Eight spin-½ fermions on Haldane's sphere at 2l = 17 with Gaussian repulsion, total spin 0

N = 8 spin-½ fermions share the 18 orbitals of one Landau level on a sphere, a finite shell with l = 17/2. That is the value 2l = (5/2) N − 3 of Halperin's singlet ν = 2/5 state. With n_m the number of pairs of angular momentum 2l − m (spin triplets for odd m, singlets otherwise), and Haldane's pseudopotentials V_m as coefficients,
H = 0.698 n₀ + 0.492 n₁ + 0.35 n₂ + 0.253 n₃ + 0.185 n₄ + 0.137 n₅ + 0.103 n₆ + 0.079 n₇ + 0.062 n₈ + 0.049 n₉ + 0.04 n₁₀ + 0.033 n₁₁ + 0.028 n₁₂ + 0.024 n₁₃ + 0.022 n₁₄ + 0.02 n₁₅ + 0.019 n₁₆ + 0.018 n₁₇.
These are the rounded values for exp(−r²/8) in the n = 0 Landau level, with r the chord in magnetic lengths ℓ and radius √(17/2). There is no neutralizing background. Bound the lowest energy E with total spin S = 0.

Bounds are rounded outwards (lower ones down, upper ones up), and the certificate's constant down. Gaps come from the printed numbers, and the shares of the excess are rounded to sum to 100%.

The 18 numbers n_m ≥ 0 sum to 28, of which S(S + 1)/2 + 3N(N − 2)/8 = 18 are triplets. Spread evenly over the pair states they give 6.187, the mean energy of all 2,372,112 states with S = S_z = 0. The best S = 0 vector in 274,842 occupation states (36 s) gives E ≤ 4.323. Gaps to the upper bound are given as shares of the 1.864 gained below that mean.

Minimizing ⟨H⟩ over mean n_m, under conditions that every state obeys, bounds E from below. The rank-k density multipole has the square G_k = 8 + 2 Σ R_k(m) n_m ≥ 0, where the 6j symbol in R_k(m) = 18(−1)^m{17/2 17/2 17−m; 17/2 17/2 k} makes it a polynomial in x = (17 − m)(18 − m)/161.5 − 1: R₁ = x, R₂ = (969 x² + 6 x − 323)/640. The spin density gives G′_k = 24 + 2 (Σ_triplet − 3 Σ_singlet) R_k n_m ≥ 0.
With G₁ alone, the minimum 3.178 has n₅ = 288/23, n₆ = 10 and n₇ = 126/23, where R₁ ≈ −0.034, −0.183, −0.319 and G₁ = 0.
With G₁ and G₂ alone, the minimum 4.038 has n₃ ≈ 3.95, n₄ = 10, n₅ ≈ 7.86 and n₁₇ ≈ 6.19, where R₂ ≈ −0.365, −0.479, −0.503, 1.000 and G₁ = G₂ = 0.
With G₁, …, G₃ alone, the minimum 4.204 has n₃ ≈ 9.58, n₄ ≈ 7.65, n₁₀ ≈ 1.87, n₁₁ ≈ 8.42 and n₁₂ ≈ 0.481, where R₃ ≈ −0.402, −0.205, 0.296, 0.110, −0.117 and G₁ = G₂ = G₃ = 0.
Each row gives the bound, and the multipole that its minimum violates most (relative to its constant term), both from unrounded n_m.
conditions | E ≥ | gap | worst multipole | time
G_k, k ≤ 1 | 3.178 | 61% | G₂ = −18 | <1 ms
G_k, k ≤ 2 | 4.038 | 15% | G₇ = −13 | 1 ms
G_k, k ≤ 3 | 4.204 | 6.4% | G₉ = −1.1 | 2 ms
G_k, k ≤ 4 | 4.204 | 6.4% | G₉ = −1.1 | 2 ms
G_k, k ≤ 5 | 4.204 | 6.4% | G₉ = −1.1 | 2 ms
G_k, k ≤ 6 | 4.204 | 6.4% | G₉ = −1.1 | 3 ms
G_k, k ≤ 8 | 4.204 | 6.4% | G₉ = −1.6 | 4 ms
G_k, k ≤ 10 | 4.204 | 6.4% | all ≥ 0 | 4 ms
all G_k, G′_k | 4.204 | 6.4% | all ≥ 0 | 40 ms
Onsager's choice, subtracting the potential's own multipole expansion, gives 4.148 (gap 9.4%).

A rounded certificate for the full linear program subtracts
0.166 G₁ + 0.078 G₂ + 0.018 G₃
from H, leaving the constant −2.09600 and pair energies ≥ 0.22477. So E ≥ 28·0.22477 − 2.09600 ≥ 4.197. The best trial state's excess of 0.126 over that sits, by unrounded values, in G₃ (39%), G₂ (37%) and n₂ (8%), with the other 16% in smaller terms. The unrounded certificate, which isn't printed, proves the stronger 4.204.

For cubic O, O†O + OO† has no three-body part, so it constrains the n_m too. Its positivity for O = a†a†a† (T1: 46 blocks up to 6×6, 70 ms) leaves the bound as it is. Adding O = a†a†a (T2: 51 blocks up to 18×18, 0.2 s) gives 4.261 (gap 3.3%). In all, 4.261 ≤ E ≤ 4.323, with the lower bound from the run with T2, whose own certificate isn't printed.

The mean n_m for m ≤ 9 at each optimum, and the structure factor from all the unrounded n_m (uncertified):
m | x | spread evenly | linear program | + T1, T2 | best trial
0 | 0.89 | 2.05 | 0 | 0.00 | 0.01
1 | 0.68 | 3.88 | 0 | 0.00 | 0.11
2 | 0.49 | 1.81 | 0 | 2.71 | 4.31
3 | 0.30 | 3.41 | 9.76 | 7.31 | 4.76
4 | 0.13 | 1.58 | 7.32 | 2.29 | 2.33
5 | −0.03 | 2.94 | 0 | 3.19 | 3.24
6 | −0.18 | 1.35 | 0 | 1.26 | 1.08
7 | −0.32 | 2.47 | 0 | 1.40 | 2.80
8 | −0.44 | 1.11 | 0 | 1.07 | 0.71
9 | −0.55 | 2.00 | 1.31 | 2.10 | 2.63
G_k/8 for k = 1, …, 12, linear program: 0, 0, 0, 0.65, 3.32, 0.96, 0, 0.62, 0, 1.22, 1.44, 0.70.
+ T1, T2: 0.00, 0.03, 0.18, 1.04, 1.86, 1.31, 0.99, 0.78, 0.70, 0.71, 0.66, 0.95.
Best trial: 0.00, 0.07, 0.34, 0.95, 1.45, 1.38, 1.21, 1.06, 0.97, 0.92, 0.89, 0.86.

The same conditions, spin by spin:
S | E ≥ | E ≤
0 | 4.261 | 4.323
1 | 4.261 | 4.351
2 | 4.261 | 4.369
3 | 4.262 | 4.384
4 | 4.280 | 4.384
No spin is excluded for the ground state. A Zeeman term −B S_z forces S = 4 when B > 0.122.